One electron in He₂H⁴⁺, with neighbouring nuclei 0.8 bohr apart

Nuclei of charges 1, 2 and 2 are fixed with the last two 0.8 bohr from the first, at 120°. In atomic units and in the continuum, an electron has h = −∇²/2 − Σ Zₖ/rₖ. Bound its lowest level E.

Final and intermediate bounds are rounded outwards (lower ones down, upper ones up), with their coefficients and those of P rounded in the safe direction and distances between nuclei down. Gaps come from the printed bounds.

1. The united atom. With kinetic shares 1/5, 2/5, 2/5, h is an average of atoms of charge 5, so E ≥ −5²/2 = −12.5.

2. One function on each nucleus. With K = (κ² − ∇²)/2, each 1/rₖ is K/κ on e^(−κrₖ) and at most K/(2κ) on its K-orthogonal complement (Coulomb Sturmians). In K's inner product their normalized overlap is S = (1 + κd)e^(−κd) at distance d. So h's nth level is at least −κ²/2 if Σ Zₖ + λₙ ≤ 2κ, where λₙ is the nth largest eigenvalue of SₖₗZₗ.
At κ = 3.62, S is at most 0.2153 (d = 0.8) and 0.0399 (d = 0.8√3), and λ₁ is at most the largest row sum with the weights 0.7, 1, 1:
nucleus 1: 1 + (4·0.2153)/0.7 ≤ 2.231
nuclei 2 and 3: 2 + 0.7·0.2153 + 2·0.0399 ≤ 2.231
As 5 + 2.231 ≤ 2·3.62, E ≥ −3.62²/2 ≥ −6.553.

3. Sharing between pairs of nuclei. Take a charge 1/2 from each end of 1–2, 1–3 and a charge 3/2 from each end of 2–3, and share the kinetic energy in proportion to charge. That makes h an average of diatomics h′ with charges 5/2 and 5/2. Rounding a length down only lowers the lowest level of h′ (Lieb and Simon). Let R be a diatomic's length, and r₁ and r₂ the distances to its ends. Put ξ = (r₁ + r₂)/R, η = (r₂ − r₁)/R, x = η² and ψ = (ξ + c)^σ·e^(−pξ)P(x), with σ = 5R/(2p) − 1. Then h′ψ/ψ + 2p²/R² = (GP/P − f)/(2r₁r₂), where y = 1/(ξ + c),
f = σ[2pc + σ + 1 − 2(p(c² − 1) + cσ)y + (σ − 1)(c² − 1)y²] and GP = (1 − x)(p²P − 2P′ − 4xP″) + 4xP′.
By Barta's inequality, P > 0 and GP ≥ P·max f prove that h′ is at least −2p²/R². P comes from the power series, and a polynomial is nonnegative on [0, 1] if its coefficients' running sums are.
R = 0.8, p = 1.49: σ = 4/2.98 − 1 ≈ 0.34228, and c = 0.9 gives f ≤ 1.378 − 0.017y + 0.043y² ≤ 1.381 for 0 < y ≤ 1/1.9. P = 1 + 0.41x + 0.05x² has GP − 1.381P = 0.0191 − 0.016069x + 0.131714x² − 0.111005x³, with running sums 0.0191, 0.003031, 0.134745, 0.02374. So h′ ≥ −2·1.49²/0.8² ≥ −6.938.
R = 1.38, p = 2.26: σ = 6.9/4.52 − 1 ≈ 0.52655, and c = 0.896 gives f ≤ 2.937 − 0.027y + 0.050y² ≤ 2.937 for 0 < y ≤ 1/1.896. P = 1 + 1.08x + 0.31x² + 0.04x³ has GP − 2.937P = 0.0106 − 0.003352x + 0.156678x² + 0.183468x³ − 0.204304x⁴, with running sums 0.0106, 0.007248, 0.163926, 0.347394, 0.14309. So h′ ≥ −2·2.26²/1.38² ≥ −5.364.
Hence E ≥ −0.4·6.938 − 0.6·5.364 ≥ −5.994.

4. A trial state. Put (3 + 3s + s²)e^(−s) at the centre of charge, with s = 3.5r. Its kinetic energy is (3/22)·3.5², and its potential is 3.5·v(s), with v = 1/s − (1/s + 148/99 + 98s/99 + 4s²/11 + 2s³/27 + 2s⁴/297)e^(−2s).
Charge 1 at distance 0.32: s = 1.12 and v ≥ 0.45985.
Charge 4 at distance 0.8√0.76: s ≤ 2.4410 and v ≥ 0.35049.
So E ≤ (3/22)·3.5² − 3.5·(0.45985 + 4·0.35049) ≤ −4.845.

Result: −5.994 ≤ E ≤ −4.845. Relative to the trial state's total binding, 4.845, the gaps are 158% (united atom), 35.3% (Sturmians) and 23.7% (pairs of nuclei). A Gaussian basis gives −5.245 (uncertified), 0.749 above the lower bound and 0.4 below the upper. The nuclei repel by 4/0.8 + 4/(0.8√3) ≥ 7.886, so the total is at least 1.892, above the −2 of separated nuclei.

Second case. Nuclei of charges 1, 2 and 2 are fixed with the last two 1.2 bohr from the first, at 120°.

1. The united atom. As in the last case.

2. One function on each nucleus.
At κ = 3.52, S is at most 0.0765 (d = 1.2) and 0.0056 (d = 1.2√3), and λ₁ is at most the largest row sum with the weights 0.3, 1, 1:
nucleus 1: 1 + (4·0.0765)/0.3 = 2.02
nuclei 2 and 3: 2 + 0.3·0.0765 + 2·0.0056 ≤ 2.035
As 5 + 2.035 ≤ 2·3.52, E ≥ −3.52²/2 ≥ −6.196.

3. Sharing between pairs of nuclei. Take a charge 1/2 from each end of 1–2, 1–3 and a charge 3/2 from each end of 2–3, and share the kinetic energy in proportion to charge. That makes h an average of diatomics h′ with charges 5/2 and 5/2. Rounding a length down only lowers the lowest level of h′ (Lieb and Simon).
R = 1.2, p = 2.04: σ = 6/4.08 − 1 ≈ 0.47059, and c = 0.9 gives f ≤ 2.421 − 0.033y + 0.048y² ≤ 2.421 for 0 < y ≤ 1/1.9. P = 1 + 0.87x + 0.21x² has GP − 2.421P = 0.0006 + 0.052722x + 0.944934x² − 0.873936x³, with running sums 0.0006, 0.053322, 0.998256, 0.12432. So h′ ≥ −2·2.04²/1.2² ≥ −5.78.
R = 2.07, p = 3.11: σ = 10.35/6.22 − 1 ≈ 0.66399, and c = 0.9 gives f ≤ 4.822 − 0.008y + 0.043y² ≤ 4.830 for 0 < y ≤ 1/1.9. P = 1 + 2.42x + 1.38x² + 0.36x³ has GP − 4.830P = 0.0021 + 0.005782x + 0.075616x² + 3.515658x³ − 3.481956x⁴, with running sums 0.0021, 0.007882, 0.083498, 3.599156, 0.1172. So h′ ≥ −2·3.11²/2.07² ≥ −4.515.
Hence E ≥ −0.4·5.78 − 0.6·4.515 = −5.021.

4. A ball around each nucleus. For any vector field F, −∇² ≥ div F − F². Take F outward, of size Z(1 − x²) with x = r/a, in disjoint balls of radius a, and zero outside. In a ball that leaves the potential −W, with W ≤ Z²(1 − x²)²/2 + 2Zx/a + Σ Zₖ/(dₖ − ax), summed over the other nuclei at distances dₖ. That sum is convex, so it lies below its chord. The resulting quartic is convex for x ≥ 0.6, and below that x² − x⁴/2 ≥ 0.82x². Outside the balls the attraction is harmonic, so it peaks on a surface, where it's below W. Hence E ≥ −max W.
Nucleus 1, a = 0.48: the chord runs from 4/1.2 ≤ 3.334 to 4/0.72 ≤ 5.556, so
W ≤ 3.834 + 6.389x − x² + x⁴/2 ≤ max(3.834 + 0.6·6.389 − 0.36·0.82, 9.723) = 9.723.
Nuclei 2 and 3, a = 0.72: the chord runs from 1/1.2 + 2/2.078 ≤ 1.796 to 1/0.48 + 2/1.358 ≤ 3.557, so
W ≤ 3.796 + 7.317x − 4x² + 2x⁴ ≤ max(3.796 + 0.6·7.317 − 0.36·3.28, 9.113) = 9.113.
So E ≥ −9.723.

5. A trial state. Put e^(−s) at nucleus 2, with s = 2r. Its kinetic energy is (1/2)·2², and its potential is 2·v(s), with v = 1/s − (1/s + 1)e^(−2s).
Charge 2 at the centre: v = 1.
Charge 1 at distance 1.2: s = 2.4 and v ≥ 0.40500.
Charge 2 at distance 1.2√3: s ≤ 4.1570 and v ≥ 0.24025.
So E ≤ (1/2)·2² − 2·(2 + 0.40500 + 2·0.24025) = −3.771.

Result: −5.021 ≤ E ≤ −3.771. Relative to the trial state's total binding, 3.771, the gaps are 231% (united atom), 64.3% (Sturmians), 33.1% (pairs of nuclei) and 158% (balls). A Gaussian basis gives −4.144 (uncertified). The nuclei repel by 4/1.2 + 4/(1.2√3) ≥ 5.257, so the total is at least 0.236, above the −2 of separated nuclei.

Third case. Nuclei of charges 1, 2 and 2 are fixed with the last two 3 bohr from the first, at 120°.

1. The united atom. As in the last case.

2. A ball around each nucleus.
Nucleus 1, a = 1.2: the chord runs from 4/3 ≤ 1.334 to 4/1.8 ≤ 2.223, so
W ≤ 1.834 + 2.556x − x² + x⁴/2 ≤ max(1.834 + 0.6·2.556 − 0.36·0.82, 3.89) = 3.89.
Nuclei 2 and 3, a = 1.8: the chord runs from 1/3 + 2/5.196 ≤ 0.7183 to 1/1.2 + 2/3.396 ≤ 1.423, so
W ≤ 2.7183 + 2.927x − 4x² + 2x⁴ ≤ max(2.7183 + 2.927²/(4·3.28), 3.6453) ≤ 3.646.
So E ≥ −3.89.

3. A trial state. Put e^(−s) at nucleus 2, with s = 2r. Its kinetic energy is (1/2)·2², and its potential is 2·v(s), with v = 1/s − (1/s + 1)e^(−2s).
Charge 2 at the centre: v = 1.
Charge 1 at distance 3: s = 6 and v ≥ 0.16665.
Charge 2 at distance 3√3: s ≤ 10.393 and v ≥ 0.096218.
So E ≤ (1/2)·2² − 2·(2 + 0.16665 + 2·0.096218) ≤ −2.718.

Result: −3.89 ≤ E ≤ −2.718. Relative to the trial state's total binding, 2.718, the gaps are 360% (united atom) and 43.1% (balls). The nuclei repel by 4/3 + 4/(3√3) ≥ 2.103, so the total is at least −1.787, above the −2 of separated nuclei.